A two-dimensional donor in a disc with a magnetic field and a Neumann wall: local-energy bounds

In effective atomic units, H = ½(−i∇ + A)² − 1/r acts in the 2D continuum region r < 12, with ∂ψ/∂r = 0 at r = 12. The vector potential A_φ = 0.025r describes a uniform field B = 0.05. States go as e^(imφ). Bound E, the second level with m = −2, from both sides. Levels are counted within that sector.

Bounds are rounded outwards (lower ones down, upper ones up). Gaps come from the printed numbers.

Here ½(m/r + A_φ)² = 2/r² − 0.05 + 0.0003125r².

Put r = 12x and write the radial function as r² f(x). On 0 < x < 1,
  Hf = [−25x f″ − 125f′ − (600 + 360x − 324x³)f]/(7200x).
The boundary condition is f′(1) = −2f(1). Any such f with one simple node and a bounded local energy e = Hf/f is the second eigenfunction of H − e, with eigenvalue 0, so E lies between the extremes of e. The node is put at x = 3/5. For e to stay finite, f needs f′(0) = −(24/5)f(0) (the cusp) and f″(3/5) = −(25/3)f′(3/5).

The simplest choice is f = 5535 − 26568x + 48246x² − 39600x³ + 12275x⁴ = (3 − 5x)(1845 − 5781x + 6447x² − 2455x³). Then e = (−43800 + 44240x − 62535x² − 247311x³ + 522207x⁴ − 198855x⁵)/(3321000 − 10405800x + 11604600x² − 4419000x³), which is least near x = 0.73 and greatest at x = 1, so −0.180 ≤ E ≤ 0.139.

Degree 6 allows:
  f = (3 − 5x)(405 − 1269x + 1671x² − 1155x³ + 424x⁴ − 68x⁵) = 1215 − 5832x + 11358x² − 11820x³ + 7047x⁴ − 2324x⁵ + 340x⁶,
  f′ = −5832 + 22716x − 35460x² + 28188x³ − 11620x⁴ + 2040x⁵,
  f″ = 22716 − 70920x + 84564x² − 46480x³ + 10200x⁴,
  7200x·Hf = −345600x + 1490220x² − 2240820x³ + 751932x⁴ + 2027472x⁵ − 3197040x⁶ + 2160828x⁷ − 752976x⁸ + 110160x⁹,
  e = (−9600 + 25395x − 19920x² − 12313x³ + 35797x⁴ − 29145x⁵ + 11448x⁶ − 1836x⁷)/(243000 − 761400x + 1002600x² − 693000x³ + 254400x⁴ − 40800x⁵).
Expand both polynomials in x^j(1 − x)^(7 − j):
j | numerator | denominator | ratio
0 | −9600 | 243000 | −0.0395
1 | −41805 | 939600 | −0.0445
2 | −69150 | 1537200 | −0.0450
3 | −66988 | 1404000 | −0.0477
4 | −40755 | 785400 | −0.0519
5 | −15507 | 272400 | −0.0569
6 | −3133 | 55200 | −0.0568
7 | −174 | 4800 | −0.0363
The denominators are positive, so f has no other zero and e is a weighted mean of the ratios. Rows 5 and 7, rounded outwards, prove −0.0570 ≤ E ≤ −0.0362. Subdivision sharpens that to −0.0527 ≤ E ≤ −0.0362, with e least near x = 0.80.

Degree 8 does better:
  f = (3 − 5x)(1035 − 3243x + 4374x² − 3385x³ + 1861x⁴ − 928x⁵ + 386x⁶ − 80x⁷) = 3105 − 14904x + 29337x² − 32025x³ + 22508x⁴ − 12089x⁵ + 5798x⁶ − 2170x⁷ + 400x⁸,
  f′ = −14904 + 58674x − 96075x² + 90032x³ − 60445x⁴ + 34788x⁵ − 15190x⁶ + 3200x⁷,
  f″ = 58674 − 192150x + 270096x² − 241780x³ + 173940x⁴ − 91140x⁵ + 22400x⁶,
  7200x·Hf = −976500x + 4576365x² − 8346700x³ + 6795429x⁴ − 41292x⁵ − 5325610x⁶ + 5547312x⁷ − 3375636x⁸ + 1734552x⁹ − 703080x¹⁰ + 129600x¹¹,
  e = (−325500 + 982955x − 1143975x² + 358518x³ + 583766x⁴ − 802260x⁵ + 512004x⁶ − 271872x⁷ + 125064x⁸ − 25920x⁹)/(7452000 − 23349600x + 31492800x² − 24372000x³ + 13399200x⁴ − 6681600x⁵ + 2779200x⁶ − 576000x⁷).
Expand both polynomials in x^j(1 − x)^(9 − j):
j | numerator | denominator | ratio
0 | −325500 | 7452000 | −0.04368
1 | −1946545 | 43718400 | −0.04452
2 | −4998335 | 112968000 | −0.04425
3 | −7468567 | 168256800 | −0.04439
4 | −7256121 | 159890400 | −0.04538
5 | −4750935 | 101462400 | −0.04682
6 | −2024661 | 43243200 | −0.04682
7 | −552725 | 11916000 | −0.04639
8 | −95455 | 1944000 | −0.04910
9 | −7220 | 144000 | −0.05014
Rows 9 and 0, rounded outwards, prove −0.05014 ≤ E ≤ −0.04367.

The next level in the sector is Δ ≈ 0.156 higher. Polynomials that share a numerical solution's node, near x = 0.6051, are fitted to flatten e about its energy. Checked exactly, they give:
degree | lower | upper | gap/Δ | seconds
6 | −0.0478 | −0.0445 | 0.021 | 0.01
8 | −0.04690 | −0.04668 | 0.0014 | 0.02
10 | −0.0467853 | −0.0467839 | 9.0e-6 | 0.03
12 | −0.046784618 | −0.046784565 | 3.4e-7 | 0.04

At E ≈ −0.04678 the eigenfunction's series begins 1 − 4.8x + 9.52x² − 10.7x³ + 8.13x⁴ − 5.50x⁵, and f/3105 begins 1 − 4.8x + 9.45x² − 10.3x³ + 7.25x⁴ − 3.89x⁵. The printed f of degree 8 has ⟨r⟩ ≈ 7.925, against 7.873 for the eigenfunction (both uncertified). Its bounds are 0.041 Δ apart, while its mean energy is only 8.5e-5 Δ below E (from unrounded values). With the node held at 3/5, the fit of degree 12 gives only −0.0489 ≤ E ≤ −0.0438, a gap of 0.033 Δ.

Local-energy bounds on the same level as the outer wall moves:
outer wall's r | lower | upper
8.4 | 0.03206 | 0.03207
10.8 | −0.03410 | −0.03409
12 | −0.04679 | −0.04678
15.6 | −0.04928 | −0.04927
The level crosses zero between r = 8.4 and 10.8.